Bosons with density-assisted hopping on the hexagonal diamond lattice at filling 1

Each site of the infinite hexagonal diamond lattice (puckered honeycomb layers, joined by axial bonds) holds any number of bosons, n = b†b. A site has 3 layer bonds and 1 axial bond.
H = −Σ_layer K_ij − Σ_axial K_ij + Σ u_i, with K_ij = b_i†b_j + ¼b_i†(n_i + n_j)b_j + h.c. and u = 4n(n − 1).
Bound e, the lowest energy per site at mean density ⟨n⟩ = 1.

Bounds and percentage ranges are rounded outwards (lower ends down, upper ends up). Gaps and other percentages come from the printed numbers.

Anderson's bound writes H as a sum of overlapping cluster Hamiltonians h, each at least its lowest level. A chemical potential handles the density: replacing u by v = u + n shifts e by 1. Each h conserves N = Σ n, so small N can be diagonalized (levels at or near the minimum are rounded down, to certified floors). For the tail of large N, h is bounded by a sum of one-site floors, since K_ij ≤ κ_i + κ_j with κ = ¾n + ½n².
A layer bond has h = −K₁₂ + ¼(v₁ + v₂). On |1, 1⟩, |2, 0⟩ (symmetrized) it is [1/2, −5/2; −5/2, 5/2]. For N = 0…4 the lowest levels are 0, −0.75, −1.1926, −1.109, −0.539. For whole n the floor is 0.5n² − 1.5n ≥ n − 3 on each end, so h ≥ N − 6, which is at least −1 from N = 5 on.
An axial bond has the same h as a layer bond.
So e ≥ −1 + 3/2 × (−1.1926) + 1/2 × (−1.1926) ≥ −3.386.

For the star of bonds around a site, let h be 0.55u + 0.55n at the centre, plus the mean of 0.34u + 0.76n − 1.5K over its 3 layer neighbours, plus 0.11u + 0.25n − 0.5K for its axial neighbour. For N = 0…8 the lowest levels are 0, −0.61, −1, −1.263, −1.413, −1.4468, −1.356, −1.138, −0.792, and none is below −0.321 from there to N = 13. For whole n the floor is 1.2n² − 3.15n ≥ 0.6n − 2.7 on the centre, (61/300)n² − 0.575n ≥ 0.6n − 1.695 on each of 3 tips and 0.19n² − 0.565n ≥ 0.6n − 1.785 on one tip, so h ≥ 0.6N − 9.57, which is at least −1.17 from N = 14 on. The stars add up to H with u replaced by u + 1.56n, so e ≥ −1.56 − 1.4468 ≥ −3.007.

Trial states bound e from above. The best Gutzwiller product of one-site states that was found has probabilities P(0), P(1), … ≈ 0.251, 0.529, 0.192, 0.026, 0.002, <0.001, … with |⟨b⟩| = 0.95. From its unrounded amplitudes, on-site energy 2.264 and hopping −5.048 give e ≤ −2.784. Products of clusters of 2 sites, holding all the axial bonds, give −2.792. Those of 4 sites, holding 1/3 of the layer bonds and 1/2 of the axial bonds, give −2.797.

In the table, a cluster's bonds first have equal weights within a class, each with its share of its ends. Then each u, n and bond gets its own weight. The chemical potential is optimized for every entry. Sectors up to the listed N are certified one by one, on symmetric states, which hold the lowest level by Perron–Frobenius. Gaps from the reweighted bounds to −2.797 are relative to T = 5.02, the size of the hopping energy in the cluster product.
clusters | sites | N ≤ | states in the largest sector | e ≥ (equal) | e ≥ (reweighted) | gap | seconds
bonds | 2, 2 | 24 | 13 | −3.386 | −3.386 | 12% | 0.1
stars | 5 | 13 | 564 | −3.011 | −3.007 | 4.2% | 0.3
hexagons | 6, 6 | 15 | 3936 | −3.008 | −3.005 | 4.1% | 2

Once averaged over the lattice's symmetries, a state has the same ⟨n⟩, ⟨u⟩ and ⟨K⟩ throughout each class, and reweighting exploits that. The optimum of the equally weighted hexagons has these uncertified averages:
part | averages | its best share of the class's u or K
α: 4 sites of degree 2 | ⟨n⟩ = 1.00, ⟨u⟩ = 1.845 | 0.50
β: 2 sites of degree 2 | ⟨n⟩ = 1.00, ⟨u⟩ = 1.848 | 0.25
4 layer bonds α–β | ⟨K⟩ = 2.41 | 0.66
2 axial bonds α–α | ⟨K⟩ = 2.45 | 1.00
γ: 6 sites of degree 2 | ⟨n⟩ = 1.00, ⟨u⟩ = 1.858 | 0.25
6 layer bonds γ–γ | ⟨K⟩ = 2.43 | 0.34
After reweighting, ⟨u⟩ = 1.858 on sites, ⟨K⟩ = 2.43 on layer bonds and ⟨K⟩ = 2.43 on axial bonds. Leaving the weights of n, of u or of the bonds unoptimized gives −3.006, −3.008 or −3.008. With all weights free, also making equivalent sites agree on every P(n) up to n = 4 adds nothing visible. Thus −3.005 ≤ e ≤ −2.797, and the Gutzwiller bound is too high by 0.25% to 4.5% of T.

With the hopping scaled by s, using reweighted hexagons:
s | e ≥ | Gutzwiller e ≤ | its largest |⟨b⟩|
1/4 | −0.198 | 0.000 | 0
1/2 | −0.832 | −0.533 | 0.82
3/4 | −1.836 | −1.573 | 0.92
5/4 | −4.252 | −4.081 | 0.97
As e is concave in s, the true hopping energy at s = 1 is at least (−4.252 + 2.797)/0.25 = −5.82 and at most (−2.797 + 0.832)/0.5 = −3.93.